A moment bootstrap for the spinless t–V model on the two-leg ladder at n = 1/2

Spinless fermions move on an infinite one-dimensional lattice with sites A and B in each cell. Each cell's bonds, with the far end's cell offset in brackets, are of two types:
  α (legs): A–A(1), B–B(1)
  β (rungs): A–B
Each site has three bonds.

  H = Σ_bonds [−t T_ij + V q_i q_j],

with T_ij = c†_i c_j + h.c. and q_i = n_i − ½. Here t = 1 and V = 4. There are n = 1/2 fermions per site, or 1 per cell, and e is the ground-state energy per site. Which families of operators raise the lower bound on e most?

Bounds on e are rounded outwards (lower ones down, upper ones up), and a tiny safety margin can shift even round values. Gaps and percentages come from the rounded bounds.

For any operators O_a, the matrix ⟨O_a† O_b⟩ is positive semidefinite. The expectation values (moments) of a ground state averaged over the symmetries of H, particle–hole included, obey this. So the least energy of all symmetric moments that do, and that have the given density, is a lower bound, which a sum of squares certifies. Sites are named by position, so B1 is site B of cell 1. The equation of motion
  [c(A1), H] = −[c(A0) + c(B1) + c(A2)] + 4 [q(A0) + q(B1) + q(A2)] c(A1)
suggests which O to try.

Positive density matrices on single bonds, kept throughout, give e ≥ −3.0001. At that optimum the amplitudes g = ⟨c†_i c_j⟩ around a site have Σg² = 3 × 0.500² ≈ 0.750, above Pauli's limit ⟨n⟩(1 − ⟨n⟩) = 0.500 × 0.500 ≈ 0.250. Operators are taken from windows: those of radius 0 to 15, counted in bonds, around the sites A0 B0 A1 B1 A2 B2 A3 B3 hold 8, 12, 16, 20, …, 64 and 68 sites. Taking as O every c_i and c†_i in the largest window gives −2.2188. With windows of radius 0, 1, 2, 3, 5, 8, 12 and 15 this bound is −2.2568, −2.2441, −2.2299, −2.2256, −2.2222, −2.2201, −2.2191 and −2.2188.

Upper bounds come from trial states. Uncorrelated sites, filled at random, have energy 0. A Hartree–Fock state in a doubled cell (densities that differ by up to 0.92 on equivalent sites) gives e ≤ −1.6750. A matrix-product state of bond dimension 16 gives e ≤ −1.6760. A gap is the distance from a lower bound to −1.6760, relative to the energy 1.6760 gained over the uncorrelated sites.

Each round now tries every remaining family and keeps the best. One-site operators fill the window of radius 7, and the others that of radius 6, which has 46 bonds. Here a pair i, j is a bond; a triple i, j, k is any three connected sites; l is two bonds from i. Adjoints are included. The 6-site ρ is the density matrix of the sites A0 B0 A1 B1 A2 B2. A ground state also has ⟨[H, O]⟩ = 0, which is tried for number-conserving O of low degree whose equation needs no new moments. Trials above a size limit were skipped. Each entry is the rise of the rounded lower bound, in percent of the distance 0.5428 from −2.2188 to the upper bound, and 0 stands for anything under 0.05.
family | new moments at first | round 1 | round 2 | round 3 | round 4 | round 5
{n_i, c†_i c_j} | 148 | 77.9 | 0.1 | 0.6 | kept | kept
c_i c_j | 59 | 0 | 0 | 0 | 0 | 0
q_i c_j | 157 | 93.3 | kept | kept | kept | kept
q_i q_j | 58 | 0 | 0 | 0 | 0 | not tried
c_i c_j c_k | 98 | 0 | 0 | 0 | 0.2 | 0.1
c†_i c_l | 165 | 0 | 0 | 0 | 0.2 | kept
6-site ρ | 81 | 89.3 | 3.4 | kept | kept | kept
⟨[H, O]⟩ = 0 | 0 | no equations | no equations | 0 | 0.1 | 0.1
Once 6-site ρ is in, the gain from {n_i, c†_i c_j} grows from 0.1% to 0.6%. Most of what 6-site ρ offered in round 1 is also supplied by q_i c_j. Most of what {n_i, c†_i c_j} offered in round 1 is also supplied by q_i c_j.

In the ladder each row adds to those above it. The last columns are some uncertified means at one optimum. Sums and limits use their unrounded values.
added | moments | largest matrix | seconds for this solve alone | lower bound | gap | T_ij on α | q_i q_j on α | T_ij on β | q_i q_j on β | Σg² | Pauli's limit
bonds only | 4 | 2 | <0.1 | −3.0001 | 79% | 1.000 | −0.250 | 1.000 | −0.250 | 0.750 | 0.250
c_i | 36 | 68 | <0.1 | −2.2188 | 32% | 0.552 | −0.250 | 0.334 | −0.250 | 0.180 | 0.250
q_i c_j | 193 | 160 | 0.4 | −1.7123 | 2.2% | 0.273 | −0.220 | 0.250 | −0.218 | 0.053 | 0.250
6-site ρ | 261 | 160 | 0.6 | −1.6938 | 1.1% | 0.265 | −0.219 | 0.233 | −0.217 | 0.049 | 0.250
{n_i, c†_i c_j} | 395 | 160 | 0.9 | −1.6903 | 0.85% | 0.259 | −0.220 | 0.227 | −0.219 | 0.046 | 0.250
c†_i c_l | 602 | 245 | 3 | −1.6893 | 0.79% | 0.257 | −0.220 | 0.229 | −0.219 | 0.046 | 0.250
⟨[H, O]⟩ = 0 | 602 | 245 | 4 | −1.6887 | 0.76% | 0.264 | −0.220 | 0.225 | −0.217 | 0.047 | 0.250
all the others at once | 847 | 291 | 9 | −1.6882 | 0.73% | 0.263 | −0.220 | 0.221 | −0.217 | 0.047 | 0.250

From the bound −1.6887 after round 5, leaving out 6-site ρ costs 0.0113; {n_i, c†_i c_j} costs 0.0050; q_i c_j costs 0.0019; c_i costs 0.0019; c†_i c_l costs 0.0008; ⟨[H, O]⟩ = 0 costs 0.0006.

The gap 0.0122 of the best bound splits among the terms of H by the difference of their uncertified means:
term | coefficient per site | mean in the bound | in the best trial state | part of the gap
T_ij on α bonds | −1 | 0.26272 | 0.22584 | 0.0369
q_i q_j on α bonds | 4 | −0.22029 | −0.22444 | −0.0166
T_ij on β bonds | −0.5 | 0.22114 | 0.21267 | 0.0042
q_i q_j on β bonds | 2 | −0.21683 | −0.22304 | −0.0124
These approximate parts add up to 0.0121.

Result: −1.6882 ≤ e ≤ −1.6760, a gap of 0.73%.